Shooting with a truncated series for a quadratic-plus-quartic potential on the half-line

(a) A particle on the half-line x > 0, with ψ(0) = 0, has H = −d²/dx² + V with V = x⁴/10 + 2x² (ħ²/2m = 1). E₀ is its lowest energy. Enclose E₀ with a few terms of a Taylor series.
(b) As in (a), with V = x⁴ + 2x².

Bounds are rounded outwards (lower ones down, upper ones up). Gaps and percentages come from the rounded numbers as printed.

(a) Writing ψ = xf(x) makes f a radial function in 3 dimensions, with ∇²f = f″ + 2f′/x and weight x².

Solve (H − E)Pφ = 0 by a series P = Σcₙxⁿ with c₀ = 1, and cut it off, leaving (H − E)Pφ = Rφ. If P > 0 and R ≥ 0, Barta's inequality gives E₀ ≥ E. If R ≤ 0 up to a first zero of P, then Pφ cut off there is a trial state, and E₀ ≤ E.

With E = 13/3 and φ = e^(−x²/2), n(n + 1)cₙ = (2n − 16/3)cₙ₋₂ + cₙ₋₄ + (1/10)cₙ₋₆. So c₂ = (−4/3)/6 = −2/9 and c₄ = (−16/27 + 1)/20 = 11/540. Stopping there,
  P = 11x⁴/540 − 2x²/9 + 1 = (1/81)(x² − 9)² + 13x⁴/1620 > 0
  R = 11x⁸/5400 − x⁶/540 + 11x⁴/810 = (11/5400)x⁴(x² − 5/11)² + 469x⁴/35640 ≥ 0
so E₀ ≥ 13/3 > 4.333.

With E = 9/2 and φ = e^(−3x²/4), n(n + 1)cₙ = (3n − 6)cₙ₋₂ − (1/4)cₙ₋₄ + (1/10)cₙ₋₆. So c₂ = 0/6 = 0 and c₄ = (−1/4)/20 = −1/80. Stopping there,
  P(4) = 1 − 16/5 < 0
  −R = x⁸/800 − x⁶/320 + x⁴/20 = (1/800)x⁴(x² − 5/4)² + 123x⁴/2560 ≥ 0 up to x = 4
so E₀ ≤ 9/2 = 4.5.

So 4.333 ≤ E₀ ≤ 4.500, a gap of 3.8% of the zero-point energy. Numerically (uncertified) E₀ ≈ 4.4149. On the same scale the lower bound misses it by 1.9%, and the upper by 1.9%.

(b) With E = 5 and φ = e^(−5x²/4), n(n + 1)cₙ = (5n − 15/2)cₙ₋₂ − (17/4)cₙ₋₄ + cₙ₋₆. So c₂ = (5/2)/6 = 5/12 and c₄ = (125/24 − 17/4)/20 = 23/480. Stopping there,
  P = 23x⁴/480 + 5x²/12 + 1 > 0
  R = 23x⁸/480 + 409x⁶/1920 + 59x⁴/192 ≥ 0
so E₀ ≥ 5.

With E = 11/2 and φ = e^(−x²), n(n + 1)cₙ = (4n − 15/2)cₙ₋₂ − 2cₙ₋₄ + cₙ₋₆. So c₂ = (1/2)/6 = 1/12 and c₄ = (17/24 − 2)/20 = −31/480. Stopping there,
  P(3) = 1 + 3/4 − 837/160 < 0
  −R = 31x⁸/480 − 17x⁶/80 + 223x⁴/960 = (31/480)x⁴(x² − 51/31)² + 1711x⁴/29760 ≥ 0 up to x = 3
so E₀ ≤ 11/2 = 5.5.

So 5.00 ≤ E₀ ≤ 5.50, a gap of 9.2% of the zero-point energy. Numerically (uncertified) E₀ ≈ 5.410. On the same scale the lower bound misses it by 7.6%, and the upper by 1.7%.